Density-matrix conditions for a seven-site cluster with 11 bonds in the Hubbard model

The seven sites have one orbital each, and the 11 bonds are 1–2–…–7, 1–4, 1–5, 1–7, 2–7 and 3–6. The Hamiltonian is H = −t Σ hᵢⱼ + Σ εᵢnᵢ + U Σ nᵢ↑nᵢ↓, where hᵢⱼ = Σσ (c†ᵢσ cⱼσ + h.c.) hops along a bond. Here t = 1 and U = 8, so energies are in units of t. The site energy εᵢ is 3 on sites 3 and 6, and 0 elsewhere.

We bound E₀, the lowest energy of this finite lattice model with eight electrons and any spin, by minimizing ⟨H⟩ under conditions that every two-electron density matrix obeys. The dual solutions are verified in interval arithmetic.

Bounds are rounded outwards (lower ones down, upper ones up). Gaps, gains and their percentages come from the printed numbers.

The one-electron levels are −2.828, −1, 0.438, 1 (twice), 2.828 and 4.562, so eight free electrons leave an open shell, with two in the two orbitals at 1. The best determinant found, with Sᶻ = 1, gives E₀ ≤ 10.393 and a Lanczos vector of spin 0 over 1225 determinants gives E₀ ≤ 9.372, a correlation energy of 1.021.

Averaged over spin rotations and the four permutations of the sites that preserve H, the one- and two-electron density matrices have 203 distinct entries, which fix ⟨H⟩ and are tied by ⟨Σnᵢ⟩ = 8 and ⟨c†c(Σnᵢ − 8)⟩ = 0. Condition D asks for ⟨A†A⟩ ≥ 0 for every combination A of products cc, which gives blocks of 28 singlet and 21 triplet pairs. Alone, it lets all 28 electron pairs take the ground state of two electrons with the one-body terms divided by 7. That energy is at least −0.6489 for a singlet and −0.5470 for a triplet, so E₀ ≥ 28×(−0.6489) = −18.1692. This puts 6.66 electrons in one orbital.

Q does the same for c†c†, and G for c†c less a constant, with 49 charge and 49 spin operators. T1 and T2 ask for ⟨A†A + AA†⟩ ≥ 0 with A made of ccc or of c†cc, in which three-electron terms cancel; T2 has 343 spin-½ and 147 spin-3/2 operators. Symmetry splits the blocks further.

conditions | largest block | seconds | E₀ ≥ | gap/correlation energy
DQ | 11 | 0.08 | 7.049 | 228%
DG | 15 | 0.1 | 7.152 | 217%
DQG | 15 | 0.2 | 8.480 | 87%
DQG + T1 | 30 | 0.4 | 8.890 | 47%
DQG + T2 terms within a bond | 21 | 0.2 | 8.493 | 86%
DQG + T2 terms on any two sites | 39 | 0.3 | 8.692 | 67%
DQG + T1 + T2 | 93 | 1.8 | 9.076 | 29%

The optima found violate the missing conditions by these lowest eigenvalues, for A with a unit vector of coefficients over distinct products of spin orbitals.

optimum | Q (singlet, triplet) | G (charge, spin) | T1 (spin ½, 3/2) | T2 (spin ½, 3/2)
D | −2.7, −2.7 | −6.1, −20 | −2.9, −2.9 | −20, −20
DQ | imposed | −0.47, −0.50 | −0.17, −0.12 | −0.59, −0.54
DG | −0.13, −0.083 | imposed | −0.16, −0.073 | −0.22, −0.14
DQG | imposed | imposed | −0.086, −0.022 | −0.11, −0.078
DQG + T1 | imposed | imposed | imposed | −0.031, −0.038

A most violated T2 operator at the DQG optimum has 0.6%, 53.7% and 45.7% of its weight on one, two and three sites. Of the 0.596 that T1 and T2 gain together, T1 alone brings 69% and T2 within bonds 2%. Taking one block out of DQG lowers its unrounded bound by 1.227 for Q's singlets, 0.257 for G's spin block, 0.090 for D's singlets, 0.090 for G's charge block and 0.018 for Q's triplets, and by under 0.001 for D's triplets. Some of the uncertified optimal moments compare with the symmetry-averaged trial state's as follows.

moment | DQ | DQG | all five | trial state
⟨n₁⟩ | 1.216 | 1.215 | 1.239 | 1.288
⟨n₂⟩ | 1.176 | 1.188 | 1.191 | 1.184
⟨n₃⟩ | 1.041 | 1.016 | 0.998 | 0.988
⟨n₁↑n₁↓⟩ | 0.223 | 0.233 | 0.265 | 0.318
⟨n₂↑n₂↓⟩ | 0.183 | 0.200 | 0.208 | 0.205
⟨n₃↑n₃↓⟩ | 0.078 | 0.071 | 0.065 | 0.062
⟨h₁₂⟩ | 0.652 | 0.608 | 0.613 | 0.629
⟨h₂₃⟩ | 0.837 | 0.688 | 0.646 | 0.586
⟨h₂₇⟩ | 0.688 | 0.596 | 0.540 | 0.546
⟨h₃₆⟩ | 0.736 | 0.621 | 0.605 | 0.686
⟨S₁·S₂⟩ | −0.172 | −0.104 | −0.096 | −0.069
⟨S₂·S₃⟩ | −0.421 | −0.238 | −0.228 | −0.203
⟨S₂·S₇⟩ | −0.235 | −0.067 | −0.053 | −0.044
⟨S₃·S₆⟩ | −0.320 | −0.172 | −0.229 | −0.318
natural occupation 3 | 1.768 | 1.541 | 1.504 | 1.551
natural occupation 4 | 1.749 | 1.505 | 1.468 | 1.472
natural occupation 5 | 0.364 | 0.659 | 0.722 | 0.613
natural occupation 6 | 0.232 | 0.370 | 0.387 | 0.406

As the electron number N varies, the first three rungs give these lower bounds.

N | best determinant | trial spin | E₀ ≤ | DQ | DG | DQG | last gap/correlation energy
4 | −3.864 | 0 | −4.880 | −5.901 | −5.160 | −5.115 | 23%
5 | −2.333 | 1/2 | −3.119 | −4.624 | −3.662 | −3.609 | 62%
6 | 0.136 | 1 | −0.411 | −2.563 | −1.457 | −1.389 | 179%
7 | 3.686 | 1/2 | 3.082 | 0.706 | 2.009 | 2.201 | 146%
8 | 10.393 | 0 | 9.372 | 7.049 | 7.152 | 8.480 | 87%
9 | 17.415 | 1/2 | 16.749 | 15.265 | 13.854 | 16.241 | 76%
10 | 26.118 | 0 | 25.182 | 24.226 | 21.958 | 24.982 | 21%